Traces of powers of H for nine Pauli strings on four qubits

Each site has a spin ½ with Pauli matrices X, Y, Z, and a string is a product of these. From symmetries and four moments of the spectrum, bound the lowest eigenvalue E₀ of
  (a) H = 3X₂ + 4Y₃ + 4Z₁X₄ + 3Z₂Z₄ + 2X₃X₄ + X₃Y₄ + 2Z₁X₂Y₃ + 4X₁X₃Z₄ − 4Z₂Y₃X₄
  (b) H = X₂ − Y₃ − Z₁X₄ − Z₂Z₄ + X₃X₄ + X₃Y₄ − Z₁X₂Y₃ + X₁X₃Z₄ + Z₂Y₃X₄

Bounds are rounded outwards (lower ones down, upper ones up). Percentages come from the rounded numbers as printed.

(a) Let τ be the trace divided by 16, which picks out the constant term. Then τ(H) = 0 and τ(H²) = 9 + 16 + 16 + 9 + 4 + 1 + 4 + 16 + 16 = 91. The commuting pairs give
  2(3X₂)(4Y₃) = 24X₂Y₃
  2(3X₂)(4Z₁X₄) = 24Z₁X₂X₄
  2(3X₂)(2X₃X₄) = 12X₂X₃X₄
  2(3X₂)(X₃Y₄) = 6X₂X₃Y₄
  2(3X₂)(2Z₁X₂Y₃) = 12Z₁Y₃
  2(3X₂)(4X₁X₃Z₄) = 24X₁X₂X₃Z₄
  2(4Y₃)(4Z₁X₄) = 32Z₁Y₃X₄
  2(4Y₃)(3Z₂Z₄) = 24Z₂Y₃Z₄
  2(4Y₃)(2Z₁X₂Y₃) = 16Z₁X₂
  2(4Y₃)(−4Z₂Y₃X₄) = −32Z₂X₄
  2(4Z₁X₄)(2X₃X₄) = 16Z₁X₃
  2(4Z₁X₄)(2Z₁X₂Y₃) = 16X₂Y₃X₄
  2(4Z₁X₄)(4X₁X₃Z₄) = 32Y₁X₃Y₄
  2(4Z₁X₄)(−4Z₂Y₃X₄) = −32Z₁Z₂Y₃
  2(3Z₂Z₄)(4X₁X₃Z₄) = 24X₁Z₂X₃
  2(X₃Y₄)(−4Z₂Y₃X₄) = −8Z₂Z₃Z₄
  2(2Z₁X₂Y₃)(4X₁X₃Z₄) = 16Y₁X₂Z₃Z₄
  2(4X₁X₃Z₄)(−4Z₂Y₃X₄) = 32X₁Z₂Z₃Y₄
so H² = 91 + 24X₂Y₃ + 24Z₁X₂X₄ + 12X₂X₃X₄ + 6X₂X₃Y₄ + 12Z₁Y₃ + 24X₁X₂X₃Z₄ + 32Z₁Y₃X₄ + 24Z₂Y₃Z₄ + 16Z₁X₂ − 32Z₂X₄ + 16Z₁X₃ + 16X₂Y₃X₄ + 32Y₁X₃Y₄ − 32Z₁Z₂Y₃ + 24X₁Z₂X₃ − 8Z₂Z₃Z₄ + 16Y₁X₂Z₃Z₄ + 32X₁Z₂Z₃Y₄. Pairing equal strings, τ(H³) = 0 and τ(H⁴) = 91² + 24² + 24² + 12² + 6² + 12² + 24² + 32² + 24² + 16² + 32² + 16² + 16² + 32² + 32² + 24² + 8² + 16² + 32² = 17693.

By Samuelson's inequality, a value taken by a fraction w of a list is within √(variance·(1/w − 1)) of its mean. With w = 1/16, E₀ ≥ −√(91·15) = −√1365 ≥ −36.9460.

The same inequality holds for the spectrum of (H − 7/2)². For (H − a)², the mean is τ(H²) + a² and the variance is τ(H⁴) − τ(H²)² − 4aτ(H³) + 4a²τ(H²). Here the mean is 91 + 49/4 = 413/4 and the variance is 17693 − 8281 + 4459 = 13871. So (E₀ − 7/2)² ≤ 413/4 + √(13871·15) = 413/4 + √208065, and E₀ ≥ −20.1515.

The best mixed state proportional to (H − b)² has as its energy the lower root of τ(H²)x² − τ(H³)x − τ(H²)². From 91x² − 8281 = 0, E₀ ≤ −√91 ≤ −9.5393. To do better, start from the state with Z₁ = X₂ = Y₃ = −1, X₄ = 1. With c = cos θ and s = sin θ, U = exp(iθG/2) has U†PU = cP + i·sPG if P anticommutes with G. Apply U in turn for
  G = X₁Z₃Z₄, c₁ = 21/29, s₁ = 20/29
  G = Y₂Y₃X₄, c₂ = 4/5, s₂ = −3/5
  G = Z₁Z₂Y₄, c₃ = 24/25, s₃ = 7/25
Only products of the fixed strings have nonzero means in the starting state, so ⟨X₂⟩ = ⟨Z₁X₂Y₃⟩ = −c₂c₃ = −96/125, ⟨Y₃⟩ = −c₁ = −21/29, ⟨Z₁X₄⟩ = −c₃ = −24/25, ⟨Z₂Z₄⟩ = −s₃ = −7/25, ⟨X₃X₄⟩ = ⟨X₃Y₄⟩ = 0, ⟨X₁X₃Z₄⟩ = −s₁ = −20/29, ⟨Z₂Y₃X₄⟩ = −s₂c₃ = 72/125. This gives ⟨H⟩ = 3·(−96/125) + 4·(−21/29) + 4·(−24/25) + 3·(−7/25) + 2·(−96/125) + 4·(−20/29) − 4·(72/125) ≤ −16.4791.

Hence −20.1515 ≤ E₀ ≤ −16.4791, a gap of 22% of the trial energy's depth below the spectrum's mean (at 0). Numerically (uncertified) E₀ ≈ −16.7309, so the lower bound has 93% of the slack.

(b) Here τ(H²) = 1 + 1 + 1 + 1 + 1 + 1 + 1 + 1 + 1 = 9. The commuting pairs give
  2(X₂)(−Y₃) = −2X₂Y₃
  2(X₂)(−Z₁X₄) = −2Z₁X₂X₄
  2(X₂)(X₃X₄) = 2X₂X₃X₄
  2(X₂)(X₃Y₄) = 2X₂X₃Y₄
  2(X₂)(−Z₁X₂Y₃) = −2Z₁Y₃
  2(X₂)(X₁X₃Z₄) = 2X₁X₂X₃Z₄
  2(−Y₃)(−Z₁X₄) = 2Z₁Y₃X₄
  2(−Y₃)(−Z₂Z₄) = 2Z₂Y₃Z₄
  2(−Y₃)(−Z₁X₂Y₃) = 2Z₁X₂
  2(−Y₃)(Z₂Y₃X₄) = −2Z₂X₄
  2(−Z₁X₄)(X₃X₄) = −2Z₁X₃
  2(−Z₁X₄)(−Z₁X₂Y₃) = 2X₂Y₃X₄
  2(−Z₁X₄)(X₁X₃Z₄) = −2Y₁X₃Y₄
  2(−Z₁X₄)(Z₂Y₃X₄) = −2Z₁Z₂Y₃
  2(−Z₂Z₄)(X₁X₃Z₄) = −2X₁Z₂X₃
  2(X₃Y₄)(Z₂Y₃X₄) = 2Z₂Z₃Z₄
  2(−Z₁X₂Y₃)(X₁X₃Z₄) = −2Y₁X₂Z₃Z₄
  2(X₁X₃Z₄)(Z₂Y₃X₄) = −2X₁Z₂Z₃Y₄
so H² = 9 − 2X₂Y₃ − 2Z₁X₂X₄ + 2X₂X₃X₄ + 2X₂X₃Y₄ − 2Z₁Y₃ + 2X₁X₂X₃Z₄ + 2Z₁Y₃X₄ + 2Z₂Y₃Z₄ + 2Z₁X₂ − 2Z₂X₄ − 2Z₁X₃ + 2X₂Y₃X₄ − 2Y₁X₃Y₄ − 2Z₁Z₂Y₃ − 2X₁Z₂X₃ + 2Z₂Z₃Z₄ − 2Y₁X₂Z₃Z₄ − 2X₁Z₂Z₃Y₄. Pairing equal strings, τ(H³) = 0 and τ(H⁴) = 9² + 2² + 2² + 2² + 2² + 2² + 2² + 2² + 2² + 2² + 2² + 2² + 2² + 2² + 2² + 2² + 2² + 2² + 2² = 153.

With w = 1/16, E₀ ≥ −√(9·15) = −3√15 ≥ −11.6190.

The same inequality holds for the spectrum of (H − 1)². Here the mean is 9 + 1 = 10 and the variance is 153 − 81 + 36 = 108. So (E₀ − 1)² ≤ 10 + √(108·15) = 10 + 18√5, and E₀ ≥ −6.0887.

From 9x² − 81 = 0, E₀ ≤ −3. To do better, take these blocks side by side (unnormalized, with Z = 1 on ↑):
  −3i|↑↑↑⟩ − 2i|↑↑↓⟩ + (−2 + i)|↑↓↑⟩ + (−2 + i)|↑↓↓⟩ + 7|↓↑↑⟩ + (−4 − i)|↓↑↓⟩ + (2 + 5i)|↓↓↑⟩ + (−2 − 5i)|↓↓↓⟩ on sites 1, 3 and 4, with ⟨Y₃⟩ = 86/147, ⟨Z₄⟩ = 37/147, ⟨Z₁Y₃⟩ = ⟨Y₃X₄⟩ = −6/7, ⟨Z₁X₄⟩ = 136/147, ⟨X₃X₄⟩ = −64/147, ⟨X₃Y₄⟩ = −38/147, ⟨X₁X₃Z₄⟩ = −92/147
  2|↑⟩ − |↓⟩ on site 2, with ⟨X₂⟩ = −4/5, ⟨Z₂⟩ = 3/5
A term's mean is the product of its parts' means in the blocks. This gives ⟨H⟩ = −4/5 − 86/147 − 136/147 − (3/5)·(37/147) − 64/147 − 38/147 − (−6/7)·(−4/5) − 92/147 + (3/5)·(−6/7) = −523/105 ≤ −4.9809.

Hence −6.0887 ≤ E₀ ≤ −4.9809, a gap of 22% of the trial energy's depth below the spectrum's mean (at 0). Numerically E₀ ≈ −5.1114, so the lower bound has 88% of the slack.